Stacking of close-packed layers, with J₁, J₂, J₃, K and L

An infinite stack of close-packed layers has each layer in position A, B or C, unlike the one below. Let σᵢ = +1 if the step to layer i is A→B, B→C or C→A, and −1 otherwise. The energy is the sum over i of w = −J₁σᵢ₋₁σᵢ − J₂σᵢ₋₂σᵢ − J₃σᵢ₋₃σᵢ − Kσᵢ₋₃σᵢ₋₂σᵢ₋₁σᵢ − Lσᵢ₋₅σᵢ₋₃σᵢ₋₂σᵢ. Bound the least energy per layer, E₀, over all sequences, for (J₁, J₂, J₃, K, L) = (4, −7, −1, −1, −4), (3, 2, −1, 1, −2) and (−4, −1, −1, −3, 1).

Call a layer h if its two neighbours have the same position, and c otherwise. Then σ changes sign exactly at the h layers, so the letters fix every term. A sequence is a walk v → v′ on 16 states, the last four symbols, and w(x) is the cost of appending x. For any function u, u(v′) − u(v) telescopes, so E₀ ≥ min [w + u(v′) − u(v)] over all steps. Any cycle's mean cost is an upper bound, and the best u reaches the minimum mean cycle.

For (4, −7, −1, −1, −4), no step is cheaper than appending c to ccch, so E₀ ≥ −4 − 7 − 1 + 1 − 4 = −15. Howard's policy iteration chooses one step p from each state, at first the cheapest. It keeps the best cycle, reroutes the states that miss it, and solves u(v) = w − (cycle mean) + u(v′) along p. The next round takes the steps of least w + u(v′). The table gives each round's p, after rerouting, and its u.

v | w(c) | w(h) | p₁ | u₁ | p₂ | u₂
cccc | 9 | −9 | h | −74/5 | h | 0
ccch | −15 | 15 | c | −52/5 | c | 26/7
cchc | 5 | −5 | h | 0 | h | 94/7
cchh | −15 | 15 | c | −78/5 | c | 4/7
chcc | 1 | −1 | h | 6/5 | c | 88/7
chch | −7 | 7 | c | 2/5 | c | 92/7
chhc | −3 | 3 | c | −26/5 | c | 72/7
chhh | −7 | 7 | c | −52/5 | c | 26/7
hccc | 1 | −1 | h | −34/5 | c | 44/7
hcch | −7 | 7 | c | −12/5 | c | 82/7
hchc | −3 | 3 | c | 14/5 | c | 104/7
hchh | −7 | 7 | c | −38/5 | c | 60/7
hhcc | 9 | −9 | h | −34/5 | h | 8
hhch | −15 | 15 | c | −38/5 | c | 36/7
hhhc | 5 | −5 | h | −8 | h | 38/7
hhhh | −15 | 15 | c | −92/5 | c | −30/7

Gaps are relative to the full range of the energy per layer, from the minimum to the maximum mean cycle, 142/7.
Round 1: repeating (hcchc) = 15R gives E₀ ≤ −23/5. A worst step, chcc → hccc, gives E₀ ≥ 1 − 34/5 − 6/5 = −7, a gap of 12%.
Round 2: repeating (hchcccc) = 7H gives E₀ ≤ −37/7. Take u = u₂. Then no excess Δ = w + u(v′) − u(v) + 37/7 is negative:

v | u | Δ(c) | Δ(h)
cccc | 0 | 100/7 | 0
ccch | 26/7 | 0 | 120/7
cchc | 94/7 | 66/7 | 0
cchh | 4/7 | 0 | 164/7
chcc | 88/7 | 0 | 24/7
chch | 92/7 | 0 | 54/7
chhc | 72/7 | 0 | 22/7
chhh | 26/7 | 0 | 30/7
hccc | 44/7 | 0 | 12/7
hcch | 82/7 | 0 | 8/7
hchc | 104/7 | 0 | 46/7
hchh | 60/7 | 0 | 52/7
hhcc | 8 | 88/7 | 0
hhch | 36/7 | 0 | 166/7
hhhc | 38/7 | 90/7 | 0
hhhh | −30/7 | 0 | 142/7

Δ vanishes along chch → hchc → chcc → hccc → cccc → ccch → cchc → chch, which repeats (cccchch), the polytype 7H with layers ABCABCB, so E₀ = (J₂ + J₃ + 5L − 3J₁ − 3K)/7 = −37/7. No other cycle ties. A cheapest fault, …(cccchch) ccchch (cccchch)…, pays 12/7 on hccc → ccch. Now vary J₃ alone. As E₀ is concave, certificates at the crossings and limits (not shown) prove the whole table.

a ground state | E₀ | range
(cch) = 6H | J₃ | J₃ ≤ −10
(cchch) = 15R | (3J₃ − 20)/5 | −10 ≤ J₃ ≤ −5/2
(cccchch) = 7H | (J₃ − 36)/7 | −5/2 ≤ J₃ ≤ 1
(cchh) = 12R | −5 | 1 ≤ J₃ ≤ 3
(cccchchhch) = 30R | (−22 − J₃)/5 | 3 ≤ J₃ ≤ 5
(chchh) = 10H | (−12 − 3J₃)/5 | 5 ≤ J₃ ≤ 38/3
(chh) = 9R | (8 − 3J₃)/3 | J₃ ≥ 38/3

For (3, 2, −1, 1, −2), no step is cheaper than appending c to chcc, so E₀ ≥ −3 − 2 + 1 − 1 − 2 = −7.

v | w(c) | w(h) | p₁ | u₁ | p₂ | u₂
cccc | −3 | 3 | c | 0 | h | 0
ccch | −5 | 5 | c | −10 | c | −34/5
cchc | −3 | 3 | c | −8 | c | −28/5
cchh | −1 | 1 | c | −6 | c | −14/5
chcc | −7 | 7 | c | −8 | c | −32/5
chch | −1 | 1 | c | −10 | c | −34/5
chhc | −7 | 7 | c | −8 | c | −28/5
chhh | 3 | −3 | h | −2 | h | −2/5
hccc | −7 | 7 | c | −4 | c | −16/5
hcch | −1 | 1 | c | −6 | c | −14/5
hchc | −7 | 7 | c | −12 | c | −48/5
hchh | 3 | −3 | h | −2 | h | 2/5
hhcc | −3 | 3 | c | −4 | c | −12/5
hhch | −5 | 5 | c | −14 | c | −54/5
hhhc | −3 | 3 | c | −4 | h | −4
hhhh | −1 | 1 | c | −2 | c | −6/5

Gaps are relative to the full range, 44/5.
Round 1: repeating (c) = 3C gives E₀ ≤ −3. A worst step, cccc → ccch, gives E₀ ≥ 3 − 10 = −7, a gap of 45%.
Round 2: repeating (hcccc) = 10H gives E₀ ≤ −19/5. Take u = u₂. Then no excess Δ = w + u(v′) − u(v) + 19/5 is negative:

v | u | Δ(c) | Δ(h)
cccc | 0 | 4/5 | 0
ccch | −34/5 | 0 | 64/5
cchc | −28/5 | 0 | 28/5
cchh | −14/5 | 0 | 36/5
chcc | −32/5 | 0 | 72/5
chch | −34/5 | 0 | 12
chhc | −28/5 | 0 | 28/5
chhh | −2/5 | 16/5 | 0
hccc | −16/5 | 0 | 36/5
hcch | −14/5 | 0 | 24/5
hchc | −48/5 | 0 | 68/5
hchh | 2/5 | 4/5 | 0
hhcc | −12/5 | 0 | 32/5
hhch | −54/5 | 0 | 20
hhhc | −4 | 12/5 | 0
hhhh | −6/5 | 0 | 24/5

Δ vanishes along ccch → cchc → chcc → hccc → cccc → ccch, which repeats (cccch), the polytype 10H with layers ABCABCBACB, so E₀ = (J₃ + 3L − 3J₁ − J₂ − K)/5 = −19/5. No other cycle ties. A cheapest fault, …(cccch) ccccch (cccch)…, pays 4/5 on cccc → cccc. Now vary J₂ alone.

a ground state | E₀ | range
(ch) = 4H | 1 + J₂ | J₂ ≤ −5
(cccchch) = 7H | (J₂ − 23)/7 | −5 ≤ J₂ ≤ −1/3
(cccch) = 10H | (−17 − J₂)/5 | −1/3 ≤ J₂ ≤ 3
(c) = 3C | −1 − J₂ | J₂ ≥ 3

For (−4, −1, −1, −3, 1), no step is cheaper than appending h to chcc, so E₀ ≥ −4 − 1 − 1 − 3 − 1 = −10.

v | w(c) | w(h) | p₁ | u₁
cccc | 8 | −8 | h | −42/5
ccch | 6 | −6 | h | −16/5
cchc | 0 | 0 | c | −28/5
cchh | 2 | −2 | h | 0
chcc | 10 | −10 | h | −42/5
chch | 4 | −4 | h | 0
chhc | 2 | −2 | c | −8/5
chhh | 0 | 0 | c | −4/5
hccc | 10 | −10 | h | −52/5
hcch | 4 | −4 | h | −6/5
hchc | 2 | −2 | c | −18/5
hchh | 0 | 0 | c | 6/5
hhcc | 8 | −8 | h | −32/5
hhch | 6 | −6 | h | −2
hhhc | 0 | 0 | c | −18/5
hhhh | 2 | −2 | c | 6/5

Round 1: repeating (hcchh) = 10H gives E₀ ≤ −14/5. Take u = u₁. Then no excess Δ = w + u(v′) − u(v) + 14/5 is negative:

v | u | Δ(c) | Δ(h)
cccc | −42/5 | 54/5 | 0
ccch | −16/5 | 32/5 | 0
cchc | −28/5 | 0 | 42/5
cchh | 0 | 16/5 | 0
chcc | −42/5 | 54/5 | 0
chch | 0 | 16/5 | 0
chhc | −8/5 | 0 | 2/5
chhh | −4/5 | 0 | 24/5
hccc | −52/5 | 74/5 | 0
hcch | −6/5 | 12/5 | 0
hchc | −18/5 | 0 | 22/5
hchh | 6/5 | 0 | 4/5
hhcc | −32/5 | 34/5 | 0
hhch | −2 | 36/5 | 0
hhhc | −18/5 | 0 | 22/5
hhhh | 6/5 | 0 | 4/5

Δ vanishes along chhh → hhhc → hhcc → hcch → cchh → chhh, which repeats (cchhh), the polytype 10H with layers ABCACACBAB, so E₀ = (J₁ − J₂ + J₃ + 3K − L)/5 = −14/5. No other cycle ties. A cheapest fault, …(cchhh) cchcchhh (cchhh)…, pays 12/5 on hcch → cchc. Now vary J₂ alone.

a ground state | E₀ | range
(ch) = 4H | 2 + J₂ | J₂ ≤ −13/2
(chh) = 9R | (J₂ − 7)/3 | −13/2 ≤ J₂ ≤ −5/4
(cchhh) = 10H | (−15 − J₂)/5 | −5/4 ≤ J₂ ≤ 0
(h) = 2H | −3 − J₂ | J₂ ≥ 0